Ising asymmetric ladder, with J₁, J₂, J₃, J₄, J₅ and h

Each cell of an infinite asymmetric ladder has spins a and b, each ±1. A prime marks a spin of the previous cell, and a double prime one of the cell before that. The energy is the sum over cells of w = J₁ab + J₂aa′ + J₃bb′ + J₄ab′ + J₅aa″ − h(a + b). Bound the least energy per cell, E₀, over all sequences, for (J₁, J₂, J₃, J₄, J₅, h) = (−2, −2, 2, 1, 2, 1), (1, 6, 5, 2, 4, 4) and (1, 2, −3, −5, 3, 2).

Write a cell (a, b) as U = ++, X = +−, Y = −+ or D = −−. A sequence is a walk v → v′ on 16 states, the last two cells, and w(x) is the cost of appending x. For any function u, u(v′) − u(v) telescopes, so E₀ ≥ min [w + u(v′) − u(v)] over all steps. Any cycle's mean cost is an upper bound, and the best u reaches the minimum mean cycle.

For (−2, −2, 2, 1, 2, 1), no step is cheaper than appending U to YX, so E₀ ≥ −2 − 2 − 2 − 1 − 2 − 2 = −11. Let fₖ(v) = min [w + fₖ₋₁(v′)], with f₀ = 0, be the least cost of k steps from v.

v | w(U) | w(X) | w(Y) | w(D) | f₁ | f₂ | f₃ | f₄ | f₅
UU | −1 | 1 | 3 | −3 | −3 | −6 | −11 | −16 | −21
UX | −7 | 3 | 1 | 3 | −7 | −10 | −13 | −18 | −23
UY | 3 | 5 | −1 | −7 | −7 | −14 | −19 | −24 | −27
UD | −3 | 7 | −3 | −1 | −3 | −8 | −13 | −18 | −23
XU | −1 | 1 | 3 | −3 | −3 | −6 | −11 | −16 | −21
XX | −7 | 3 | 1 | 3 | −7 | −10 | −13 | −18 | −23
XY | 3 | 5 | −1 | −7 | −7 | −14 | −19 | −24 | −27
XD | −3 | 7 | −3 | −1 | −3 | −8 | −13 | −18 | −23
YU | −5 | −3 | 7 | 1 | −5 | −10 | −13 | −16 | −21
YX | −11 | −1 | 5 | 7 | −11 | −14 | −17 | −22 | −27
YY | −1 | 1 | 3 | −3 | −3 | −10 | −15 | −20 | −23
YD | −7 | 3 | 1 | 3 | −7 | −12 | −17 | −20 | −23
DU | −5 | −3 | 7 | 1 | −5 | −10 | −13 | −16 | −21
DX | −11 | −1 | 5 | 7 | −11 | −14 | −17 | −22 | −27
DY | −1 | 1 | 3 | −3 | −3 | −10 | −15 | −20 | −23
DD | −7 | 3 | 1 | 3 | −7 | −12 | −17 | −20 | −23

Cutting the walk into free pieces of k steps gives E₀ ≥ min fₖ/k = −11, −7, −19/3, −6, −27/5. Karp's algorithm finds the cycle (UXUDYD), which gives E₀ ≤ −13/3, leaving gaps of 59%, 24%, 18%, 15%, 9.4%. Gaps are relative to the full range of the energy per cell, from the minimum to the maximum mean cycle, 34/3. Take u = min [fₖ + (13/3)k] over k = 0 to 5. Then no excess Δ = w + u(v′) − u(v) + 13/3 is negative:

v | u | Δ(U) | Δ(X) | Δ(Y) | Δ(D)
UU | 0 | 10/3 | 8/3 | 2/3 | 0
UX | −8/3 | 0 | 22/3 | 4/3 | 26/3
UY | −20/3 | 38/3 | 28/3 | 22/3 | 0
UD | −4/3 | 4/3 | 6 | 0 | 2/3
XU | 0 | 10/3 | 8/3 | 2/3 | 0
XX | −8/3 | 0 | 22/3 | 4/3 | 26/3
XY | −20/3 | 38/3 | 28/3 | 22/3 | 0
XD | −4/3 | 4/3 | 6 | 0 | 2/3
YU | −4/3 | 2/3 | 0 | 6 | 16/3
YX | −20/3 | 0 | 22/3 | 28/3 | 50/3
YY | −8/3 | 14/3 | 4/3 | 22/3 | 0
YD | −4 | 0 | 14/3 | 20/3 | 22/3
DU | −4/3 | 2/3 | 0 | 6 | 16/3
DX | −20/3 | 0 | 22/3 | 28/3 | 50/3
DY | −8/3 | 14/3 | 4/3 | 22/3 | 0
DD | −4 | 0 | 14/3 | 20/3 | 22/3

Δ vanishes along YD → DU → UX → XU → UD → DY → YD, which repeats (UXUDYD), so E₀ = (J₁ + J₂ − 3J₃ − J₄ − J₅)/3 = −13/3. No other cycle ties. A cheapest fault, …(UXUDYD) UUDYD (UXUDYD)…, pays 2/3 on DU → UU. Now vary J₄ alone. As E₀ is concave, certificates at the crossings and limits (not shown) prove the whole table.

a ground state | E₀ | range
(U) | J₄ − 2 | J₄ ≤ −3
(UUDY) | (J₄ − 7)/2 | −3 ≤ J₄ ≤ −1
(UUDD) | −4 | −1 ≤ J₄ ≤ 0
(UXUDYD) | (−12 − J₄)/3 | 0 ≤ J₄ ≤ 3/2
(UXUYD) | (−18 − 3J₄)/5 | 3/2 ≤ J₄ ≤ 4
(UYDX) | −2 − J₄ | J₄ ≥ 4

For (1, 6, 5, 2, 4, 4), no step is cheaper than appending U to YD, so E₀ ≥ 1 − 6 − 5 − 2 − 4 − 8 = −24.

v | w(U) | w(X) | w(Y) | w(D) | f₁ | f₂ | f₃ | f₄ | f₅
UU | 10 | 6 | −8 | −8 | −8 | −24 | −28 | −40 | −50
UX | −4 | 12 | −14 | 6 | −14 | −20 | −34 | −40 | −56
UY | −2 | −6 | 4 | 4 | −6 | −20 | −26 | −42 | −46
UD | −16 | 0 | −2 | 18 | −16 | −18 | −32 | −38 | −52
XU | 10 | 6 | −8 | −8 | −8 | −24 | −28 | −40 | −50
XX | −4 | 12 | −14 | 6 | −14 | −20 | −34 | −40 | −56
XY | −2 | −6 | 4 | 4 | −6 | −20 | −26 | −42 | −46
XD | −16 | 0 | −2 | 18 | −16 | −18 | −32 | −38 | −52
YU | 2 | −2 | 0 | 0 | −2 | −16 | −22 | −36 | −42
YX | −12 | 4 | −6 | 14 | −12 | −20 | −36 | −40 | −52
YY | −10 | −14 | 12 | 12 | −14 | −26 | −34 | −50 | −54
YD | −24 | −8 | 6 | 26 | −24 | −26 | −40 | −46 | −60
DU | 2 | −2 | 0 | 0 | −2 | −16 | −22 | −36 | −42
DX | −12 | 4 | −6 | 14 | −12 | −20 | −36 | −40 | −52
DY | −10 | −14 | 12 | 12 | −14 | −26 | −34 | −50 | −54
DD | −24 | −8 | 6 | 26 | −24 | −26 | −40 | −46 | −60

So E₀ ≥ min fₖ/k = −24, −13, −40/3, −25/2, −12. Karp's algorithm finds the cycle (UXYXUD), which gives E₀ ≤ −29/3, leaving gaps of 40%, 9.3%, 10%, 7.9%, 6.5%. Gaps are relative to the full range, 107/3. Take u = min [fₖ + (29/3)k] over k = 0 to 5. Then no excess Δ = w + u(v′) − u(v) + 29/3 is negative:

v | u | Δ(U) | Δ(X) | Δ(Y) | Δ(D)
UU | −14/3 | 59/3 | 38/3 | 3 | 0
UX | −23/3 | 26/3 | 65/3 | 0 | 17
UY | −10/3 | 11 | 0 | 17/3 | 8/3
UD | −19/3 | 0 | 9 | 8/3 | 59/3
XU | −14/3 | 59/3 | 38/3 | 3 | 0
XX | −23/3 | 26/3 | 65/3 | 0 | 17
XY | −10/3 | 11 | 0 | 17/3 | 8/3
XD | −19/3 | 0 | 9 | 8/3 | 59/3
YU | 0 | 7 | 0 | 19/3 | 10/3
YX | −7 | 0 | 13 | 22/3 | 73/3
YY | −34/3 | 11 | 0 | 65/3 | 56/3
YD | −43/3 | 0 | 9 | 56/3 | 107/3
DU | 0 | 7 | 0 | 19/3 | 10/3
DX | −7 | 0 | 13 | 22/3 | 73/3
DY | −34/3 | 11 | 0 | 65/3 | 56/3
DD | −43/3 | 0 | 9 | 56/3 | 107/3

Δ vanishes along UD → DU → UX → XY → YX → XU → UD, which repeats (UXYXUD), so E₀ = (−J₂ − 3J₃ − J₅ − h)/3 = −29/3. No other cycle ties. A cheapest fault, …(UXYXUD) YXUD (UXYXUD)…, pays 8/3 on UD → DY. Now vary h ≥ 0 alone.

a ground state | E₀ | range
(UXYD) | −9 | 0 ≤ h ≤ 2
(UXYXUD) | (−25 − h)/3 | 2 ≤ h ≤ 7
(UYX) | (−18 − 2h)/3 | 7 ≤ h ≤ 13
(UUY) | (8 − 4h)/3 | 13 ≤ h ≤ 23
(U) | 18 − 2h | h ≥ 23

For (1, 2, −3, −5, 3, 2), no step is cheaper than appending U to YY, so E₀ ≥ 1 − 2 − 3 − 5 − 3 − 4 = −16.

v | w(U) | w(X) | w(Y) | w(D) | f₁ | f₂ | f₃ | f₄
UU | −6 | 2 | −4 | 8 | −6 | −14 | −26 | −32
UX | 10 | 6 | −8 | −8 | −8 | −18 | −30 | −40
UY | −10 | −2 | 0 | 12 | −10 | −22 | −28 | −36
UD | 6 | 2 | −4 | −4 | −4 | −20 | −32 | −38
XU | −6 | 2 | −4 | 8 | −6 | −14 | −26 | −32
XX | 10 | 6 | −8 | −8 | −8 | −18 | −30 | −40
XY | −10 | −2 | 0 | 12 | −10 | −22 | −28 | −36
XD | 6 | 2 | −4 | −4 | −4 | −20 | −32 | −38
YU | −12 | −4 | 2 | 14 | −12 | −18 | −26 | −38
YX | 4 | 0 | −2 | −2 | −2 | −12 | −24 | −34
YY | −16 | −8 | 6 | 18 | −16 | −28 | −34 | −42
YD | 0 | −4 | 2 | 2 | −4 | −14 | −26 | −32
DU | −12 | −4 | 2 | 14 | −12 | −18 | −26 | −38
DX | 4 | 0 | −2 | −2 | −2 | −12 | −24 | −34
DY | −16 | −8 | 6 | 18 | −16 | −28 | −34 | −42
DD | 0 | −4 | 2 | 2 | −4 | −14 | −26 | −32

So E₀ ≥ min fₖ/k = −16, −14, −34/3, −21/2. Karp's algorithm finds the cycle (UUY), which gives E₀ ≤ −26/3, leaving gaps of 39%, 29%, 14%, 9.8%. Gaps are relative to the full range, 56/3. Take u = min [fₖ + (26/3)k] over k = 0 to 4. Then no excess Δ = w + u(v′) − u(v) + 26/3 is negative:

v | u | Δ(U) | Δ(X) | Δ(Y) | Δ(D)
UU | 0 | 8/3 | 16/3 | 0 | 32/3
UX | −16/3 | 24 | 44/3 | 4/3 | 0
UY | −14/3 | 0 | 34/3 | 8/3 | 76/3
UD | −6 | 52/3 | 50/3 | 0 | 32/3
XU | 0 | 8/3 | 16/3 | 0 | 32/3
XX | −16/3 | 24 | 44/3 | 4/3 | 0
XY | −14/3 | 0 | 34/3 | 8/3 | 76/3
XD | −6 | 52/3 | 50/3 | 0 | 32/3
YU | −10/3 | 0 | 8/3 | 28/3 | 20
YX | 0 | 38/3 | 10/3 | 2 | 2/3
YY | −32/3 | 0 | 34/3 | 44/3 | 112/3
YD | 0 | 16/3 | 14/3 | 0 | 32/3
DU | −10/3 | 0 | 8/3 | 28/3 | 20
DX | 0 | 38/3 | 10/3 | 2 | 2/3
DY | −32/3 | 0 | 34/3 | 44/3 | 112/3
DD | 0 | 16/3 | 14/3 | 0 | 32/3

Δ vanishes along UY → YU → UU → UY, which repeats (UUY), so E₀ = (J₁ − J₂ + 3J₃ + J₄ − J₅ − 4h)/3 = −26/3. No other cycle ties. A cheapest fault, …(UUY) UUUY (UUY)…, pays 8/3 on UU → UU. Now vary J₄ alone.

a ground state | E₀ | range
(UXDY) | J₄ − 3 | J₄ ≤ −6
(UUY) | (J₄ − 21)/3 | −6 ≤ J₄ ≤ −3
(UUYY) | −8 | −3 ≤ J₄ ≤ 5
(UYDX) | −3 − J₄ | J₄ ≥ 5